Moment bounds for a ligand-bridged chain of ions of spin 1, 1/2 and 1, with a hole

The cluster has seven orbitals and eight electrons, with model parameters in eV:
- ions A and C: orbitals d₁ and d₂ at ε = −11; U = 8, J = 1
- ligands L and M: orbital p at ε = −4; U = 4
- ion B: orbital d₁ at ε = −5; U = 8
Each atom has Σ εᵢnᵢ + U Σ nᵢ↑nᵢ↓, plus Kanamori's (U − 5J/2)nᵢnⱼ − 2J Sᵢ·Sⱼ + J(c†ᵢ↑c†ᵢ↓cⱼ↓cⱼ↑ + h.c.) for each pair of its orbitals. The hopping −t Σσ (c†ᵢσ cⱼσ + h.c.) has t = 0.8 for A(d₁)–L(p), B(d₁)–L(p), B(d₁)–M(p) and C(d₁)–M(p).

E(S) is this finite model's lowest energy with total spin S, measured from −47 eV, the rounded minimum without hopping. Do high-degree operators on single atoms or bilinears between atoms give the better lower bound?

Bounds are rounded outwards (lower ones down, upper ones up). Gaps and percentages come from the printed numbers, and those marked ≤ are rounded up.

Writing n(s) for n electrons with spin s, the interacting atoms have these lowest energies at and near their fillings:
- A and C: 1(1/2) at −11; 2(0) at −15; 2(1) at −17; 3(1/2) at −14
- L and M: 0(0) at 0; 1(1/2) at −4; 2(0) at −4
- B: 0(0) at 0; 1(1/2) at −5; 2(0) at −2

Without hopping, a lowest state has 2(1) on A, 1(1/2) on L, 1(1/2) on B, 2(0) on M and 2(1) on C, at −17 − 4 − 5 − 4 − 17. With it, numerical eigenvectors give E(0) ≤ −1.2465, E(1) ≤ −1.2387, E(2) ≤ −1.2211 and E(3) ≤ −0.5420. For certified lower bounds we minimize ⟨H⟩ over symmetric moments that make ⟨X†Y⟩ positive semidefinite for X and Y in one list for the whole cluster, in a state annihilated by Σnᵢ − 8, by the total Sᶻ − S and S⁺, and by operators that lead to an impossible sector. The list always has 1, c, c† and the bilinears within each atom.

One route adds the bilinears between atoms, which gives the D, Q and G conditions. The other makes each interacting atom's density matrix positive, and adds the spin-½ parts of its cubic operators c†cc and quintic ones c†c†ccc, with adjoints, in which just one orbital, a hopping one, appears an odd number of times. For example, with A's orbitals numbered in order, the commutator of c₁↑ with that atom's energy is −11c₁↑ + 8n₁↓c₁↑ + 5n₂↑c₁↑ + 6n₂↓c₁↑ − S⁻₂c₁↓ + c†₁↓c₂↓c₂↑. Spin dressing adds Sᶻc↑ + S⁻c↓, with an ion's spin and another atom's hopping electron.

constraints | moments for each S | seconds | E(0) ≥ | E(1) ≥ | E(2) ≥ | gap/|E(0)|
atomic density matrices | 53, 98, 98 | 0.3 | −3.817 | −3.615 | −3.144 | 206%
those + cubic | 99, 190, 190 | 0.4 | −1.742 | −1.725 | −1.563 | 40%
those + cubic + quintic | 153, 298, 298 | 0.7 | −1.739 | −1.722 | −1.554 | 40%
DQG | 156, 367, 367 | 1.3 | −1.421 | −1.386 | −1.2227 | 14%
DQG + atomic density matrices | 159, 372, 372 | 2.4 | −1.419 | −1.385 | −1.2226 | 14%
both routes | 237, 528, 528 | 3.3 | −1.385 | −1.357 | −1.2212 | 11%
both + spin dressing | 347, 766, 766 | 5.3 | −1.3209 | −1.3140 | −1.2212 | 6.0%

For the singlet, which hopping takes down to −1.25 eV, the atomic route leaves 2.8 times the gap that DQG does. The trial states put the triplet 7.8 meV above the singlet, but the best bracket on E(1) is 75.3 meV wide, so the table doesn't prove that order. These are some uncertified optimal moments for S = 0, each rounded on its own, where a hop is Σσ (c†c + h.c.).

mean of | first row | with cubic | DQG | last row | trial state, symmetrized
electrons in A(d₁) | 1.000 | 1.052 | 1.056 | 1.035 | 1.026
electrons in A(d₂) | 1.000 | 1.000 | 1.008 | 1.000 | 1.000
electrons in L(p) | 1.500 | 1.407 | 1.412 | 1.443 | 1.458
electrons in B(d₁) | 1.000 | 1.082 | 1.050 | 1.043 | 1.032
spin squared on A | 2.000 | 1.898 | 1.885 | 1.922 | 1.947
spin squared on B | 0.750 | 0.657 | 0.652 | 0.641 | 0.642
hop A(d₁)–L(p) | 1.298 | 0.859 | 0.655 | 0.562 | 0.458
hop L(p)–B(d₁) | 1.088 | 0.869 | 0.831 | 0.891 | 0.915
spin product of A and B | −0.301 | −0.283 | −0.080 | −0.056 | −0.041

Scaling every hopping changes the comparison as follows.

S | factor | E(S) ≤ | with cubic | gap | DQG | gap
0 | 0.25 | −0.0902 | −0.1538 | 71% | −0.1109 | 23%
0 | 0.5 | −0.3478 | −0.549 | 58% | −0.4156 | 19%
0 | 2 | −3.9696 | −4.888 | 23% | −4.260 | 7.3%
0 | 4 | −11.1424 | −12.163 | 9.2% | −11.452 | 2.8%
1 | 0.25 | −0.0900 | −0.1528 | 70% | −0.1103 | 23%
1 | 0.5 | −0.3467 | −0.544 | 57% | −0.4098 | 18%
1 | 2 | −3.9230 | −4.837 | 23% | −4.151 | 5.8%
1 | 4 | −11.0468 | −12.070 | 9.3% | −11.233 | 1.7%
2 | 0.25 | −0.08962 | −0.1460 | 63% | −0.09010 | 0.54%
2 | 0.5 | −0.3442 | −0.511 | 48% | −0.3455 | 0.38%
2 | 2 | −3.77888 | −4.234 | 12% | −3.77948 | 0.016%
2 | 4 | −10.08084 | −10.519 | 4.3% | −10.08085 | ≤0.01%